Two-dimensional H₂⁺ at a bond length of 15, odd in x: a short moment bootstrap, with its complete proof

An electron moves in the xz plane around two fixed nuclei on the z axis: A, of charge 1, at z = −7.5, and B, of charge 1, at z = 7.5. Its distances are a from A and b from B. E is the lowest level that is odd in x. In atomic units, without the constant Coulomb energy between A and B,
  H = −∇²/2 + V, with V = −1/a − 1/b.
A large variational calculation gives E ≈ −0.289144 (computed), and the continuum for this symmetry starts at 0. The task is to bound E from below without a basis set, by a proof that can be checked by hand.

Use the elliptic coordinates λ = (a + b)/15 and μ = (a − b)/15, and let p = λ² − μ², so that λ ≥ 1, −1 ≤ μ ≤ 1 and V = −4λ/(15p). The lowest state is unique and has no nodes beyond those that its symmetry forces, so it is χ times a function of λ and μ that is even in μ, where χ = x. As ∇²χ = 0, ∇²(χf) = χΔf, where Δf = ∇²f + 2∇χ·∇f/χ. Then
  |∇λ|² = 4(λ² − 1)/(225p), |∇μ|² = 4(1 − μ²)/(225p), ∇λ·∇μ = 0, Δλ = 4λ/(75p), Δμ = −4μ/(75p).

Let ψ be the lowest state, ⟨X⟩ the mean of X with weight |ψ|², and g = ∇ ln(ψ/χ). For any function f, ⟨f(H − E)⟩ = 0, which after integrating by parts reads
  ⟨f|g|²/2 + f(V − E) − Δf/4⟩ = 0.
For any vector field Y, integrating by parts gives
  ⟨Y·g + div Y/2⟩ = 0,
where div includes the weight |χ|², so that div(h∇v) = ∇h·∇v + hΔv. Here Y and ∇f must stay bounded near the charges, have no jumps, and grow at most like a power, so that no boundary term is left. The bootstrap keeps a few of these identities, forgets that they come from a wave function, and allows any probability distribution of the configuration and of g that satisfies them. The bound is the lowest energy of any allowed distribution. An identity that this distribution already satisfies can't improve it alone. One that it violates may not either, if other distributions tie with it. To prove a bound, add the identities with multipliers, so that f and Y become sums. Completing the square in g gives
  ⟨f(V − E) − Δf/4 + div Y/2 − |Y|²/(2f)⟩ ≤ 0, provided that f ≥ 0.
So if the function in these brackets is nowhere negative with E₀ in place of E, then (E − E₀)⟨f⟩ ≥ 0, and E ≥ E₀. “Proved” means that this was verified rigorously for all configurations by Bernstein subdivision. Proved bounds are rounded outwards. Limits are for ε → 0⁺, and a vanishing probability can still add to a mean that is large there. The distributions are rounded, so they meet even the kept identities only to within about 3% of their terms.

Each round scans a list of 15 simple identities for single additions, taking each f with its matching Y. It also looks for groups, by adding all the identities up to some degree and, if they gain, dropping the least useful in turn. It sets aside additions that gain too little, are numerically doubtful, or would make more than 6 identities in all. Of the rest it keeps the one with the largest estimate of ln(old gap/new gap)/(n + 1), even if another has a better bound. Here n is the number of identities added, and the gap is to the computed E. Any other additions shown are picked afterwards, and only if their bounds are worse and don't nearly tie. The tests on the distributions also come afterwards, and play no part in the choice.

Start with (1) and (2):
  (1) f = 1: ⟨|g|²⟩/2 − 4⟨λ/p⟩/15 − E = 0.
  (2) Y = ∇λ: ⟨∇λ·g⟩ + 2⟨λ/p⟩/75 = 0.
With f = 1 and Y = 10∇λ, E ≥ −0.89 is proved.
The allowed distribution with the lowest energy is about this one (computed), which no wave function has:
  probability 1 at λ = 1.5, μ = 1 (on the axis, 3.8 from B), with g = −10∇λ
  probability 11ε at λ = 1 + ε, μ = 1 (at B), with g = −10∇λ

Round 1. Some of the candidate identities, tested on this distribution with E = −0.89:
  (3) f = λ: ⟨λ|g|²⟩/2 − ⟨λ/p⟩/75 − 4⟨λ²/p⟩/15 − E⟨λ⟩ = 0.
    Here the left side is 1.33 − 0.09 − 1.95 + 1.34 ≈ 0.63.
  (4) Y = λ∇λ: ⟨λ∇λ·g⟩ + 8⟨λ²/p⟩/225 − 2⟨1/p⟩/225 = 0.
    Here the left side is −0.267 + 0.260 − 0.056 ≈ −0.063.
  (5) Y = μ∇μ: ⟨μ∇μ·g⟩ + 2⟨1/p⟩/225 − 8⟨μ²/p⟩/225 = 0.
    Here the left side is 0 + 0.056 − 0.224 ≈ −0.168.
Adding identities to those kept so far would give (computed):
  (3) and (4): no gain (meaning under about 1% of what is left to gain)
  (5): E ≥ −0.31
Keep (5). With f = 1 and Y = 5.4∇λ − 5.3μ∇μ, E ≥ −0.31 is proved.
The allowed distribution with the lowest energy is about this one (computed), which no wave function has:
  probability 1 at λ = 1.15, μ = 0.87 (2.1 from B), with g = −5.4∇λ + 4.61∇μ

Round 2. Some of the candidate identities, tested on this distribution with E = −0.31:
  (6) Y = λμ∇μ: ⟨λμ∇μ·g⟩ + 2⟨λ/p⟩/225 − 8⟨λμ²/p⟩/225 = 0.
    Here the left side is 0.0352 + 0.0181 − 0.0547 ≈ −0.0014.
  (7) f = λ²: ⟨λ²|g|²⟩/2 + 2⟨1/p⟩/225 − 8⟨λ²/p⟩/225 − 4⟨λ³/p⟩/15 − E⟨λ²⟩ = 0.
    Here the left side is 0.303 + 0.016 − 0.083 − 0.717 + 0.410 ≈ −0.071.
  (8) Y = λ²∇λ: ⟨λ²∇λ·g⟩ + 2⟨λ³/p⟩/45 − 4⟨λ/p⟩/225 = 0.
    Here the left side is −0.072 + 0.120 − 0.036 ≈ 0.012.
  (9) Y = μ³∇μ: ⟨μ³∇μ·g⟩ + 2⟨μ²/p⟩/75 − 4⟨μ⁴/p⟩/75 = 0.
    Here the left side is 0.0232 + 0.0357 − 0.0540 ≈ 0.0049.
  (3) as above.
    Here the left side is 0.263 − 0.027 − 0.624 + 0.357 ≈ −0.031.
  (4) as above.
    Here the left side is −0.0629 + 0.0831 − 0.0157 ≈ 0.0045.
Adding identities to those kept so far would give (computed):
  (6): no gain
  (7) and (8): no gain
  (9): E ≥ −0.2965
  (3) and (4): E ≥ −0.3089
Keep (9). With f = 1 and Y = 5.2∇λ + (2.5μ³ − 7.34μ)∇μ, E ≥ −0.2967 is proved.
The allowed distribution with the lowest energy is about this one (computed), which no wave function has:
  probability 0.84 at λ = 1.154, μ = 0.79 (2.7 from B), with g = −5.2∇λ + 4.57∇μ
  probability 0.16 at λ = 1.156, μ = 1 (on the axis, 1.2 from B), with g = −5.2∇λ + 4.84∇μ

Round 3. Some of the candidate identities, tested on this distribution with E = −0.2967:
  (10) f = μ²: ⟨μ²|g|²⟩/2 − 2⟨1/p⟩/225 + 8⟨μ²/p⟩/225 − 4⟨λμ²/p⟩/15 − E⟨μ²⟩ = 0.
    Here the left side is 0.149 − 0.015 + 0.043 − 0.375 + 0.203 ≈ 0.005.
  (11) Y = μ²∇λ: ⟨μ²∇λ·g⟩ + 2⟨λμ²/p⟩/75 = 0.
    Here the left side is −0.0375 + 0.0375 ≈ 0.0000.
  (6) as above.
    Here the left side is 0.0331 + 0.0171 − 0.0500 ≈ 0.0002.
  (7) as above.
    Here the left side is 0.288 + 0.015 − 0.079 − 0.682 + 0.395 ≈ −0.063.
  (8) as above.
    Here the left side is −0.068 + 0.114 − 0.034 ≈ 0.012.
  (3) as above.
    Here the left side is 0.249 − 0.026 − 0.591 + 0.342 ≈ −0.026.
  (4) as above.
    Here the left side is −0.0591 + 0.0788 − 0.0148 ≈ 0.0049.
Adding identities to those kept so far would give (computed):
  (10) and (11): E ≥ −0.2936
  (6): no gain
  (7) and (8): no gain
  (3) and (4): no gain
Keep (10) and (11). Leaving one of them out would give, for example (computed):
  (10) alone: no gain
  (11) alone: no gain
With none left out, the optimum is near f = 1 + 2.57μ² and Y = (5.17 + 13.3μ²)∇λ + (−9.97μ − 4.87μ³)∇μ. The best bound proved along the way, by Bernstein subdivision, is E ≥ −0.2937, with f = 1 + 2.5μ² and Y = (5.1 + 13μ²)∇λ + (−9.87μ − 4.7μ³)∇μ.

For a short proof, settle for E₀ = −0.294. Try larger and larger scales for the multipliers, rounding them to whole numbers one at a time and optimizing the rest again. The shortest proof found has f = 7 + 18μ² and Y = (36 + 93μ²)∇λ + (−70μ − 34μ³)∇μ. Then
  Δf = 16(1 − 4μ²)/(25p)
  div Y = −4(70 − 108λ − 178μ² − 279λμ² − 204μ⁴)/(225p)
  |Y|² = 4(36 + 93μ²)²(λ² − 1)/(225p) + 4(1 − μ²)(−70μ − 34μ³)²/(225p)
  U = f(V − E₀) − Δf/4 + div Y/2 = (−4(44 − 125μ² − 102μ⁴) − 6λ(34 + 87μ²) + 66.15p(7 + 18μ²))/(225p)
No term of f is negative, so it remains to show that 2fU ≥ |Y|². Multiply by D = 2250(λ² − μ²), which is positive:
  2DU = −3520 − 4080λ + 9261λ² + 739μ² − 10440λμ² + 23814λ²μ² − 15654μ⁴
  D|Y|² = −51840 + 51840λ² − 71840μ² + 267840λ²μ² − 351560μ⁴ + 345960λ²μ⁴ − 144160μ⁶ − 46240μ⁸
  N = D(2fU − |Y|²) = 27200 − 28560λ + 12987λ² + 13653μ² − 146520λμ² + 65556λ²μ² + 255284μ⁴ − 187920λμ⁴ + 82692λ²μ⁴ − 137612μ⁶ + 46240μ⁸
N/(Df²) is lowest near λ = 1.1, μ = 0.71, so try simple squares, including some that are small there, along with factors that can't be negative in any configuration, and choose among them by linear programming:
  N = 4(142 + 816μ² + 1215μ⁴)(8 − 7λ)²/3 + 11400(1 − 2μ²)²(1 − μ²)² + 28μ²(1 − 4μ⁴)²/3 + (11047 + 36957μ² + 9748μ⁴)(λ − 1)²/3 + 8μ²(1 − μ²)²(31 + 75μ⁴)/3 + (1 − μ²)³(30λ + 82λ² + 30μ² + 12λμ² + 21λ²μ² + 1050μ⁴ + 2λμ⁴)/3 + 1/3 + 5λ²μ⁴/3 + 19λ²μ⁶/3 + 2λμ⁸ + 7λ²μ⁸ + 2μ¹⁰/3 + 2λμ¹⁰/3
In the final forms, every term is a product of squares and of factors that are nonnegative in the allowed ranges, so N ≥ 0 everywhere, and E ≥ −0.294.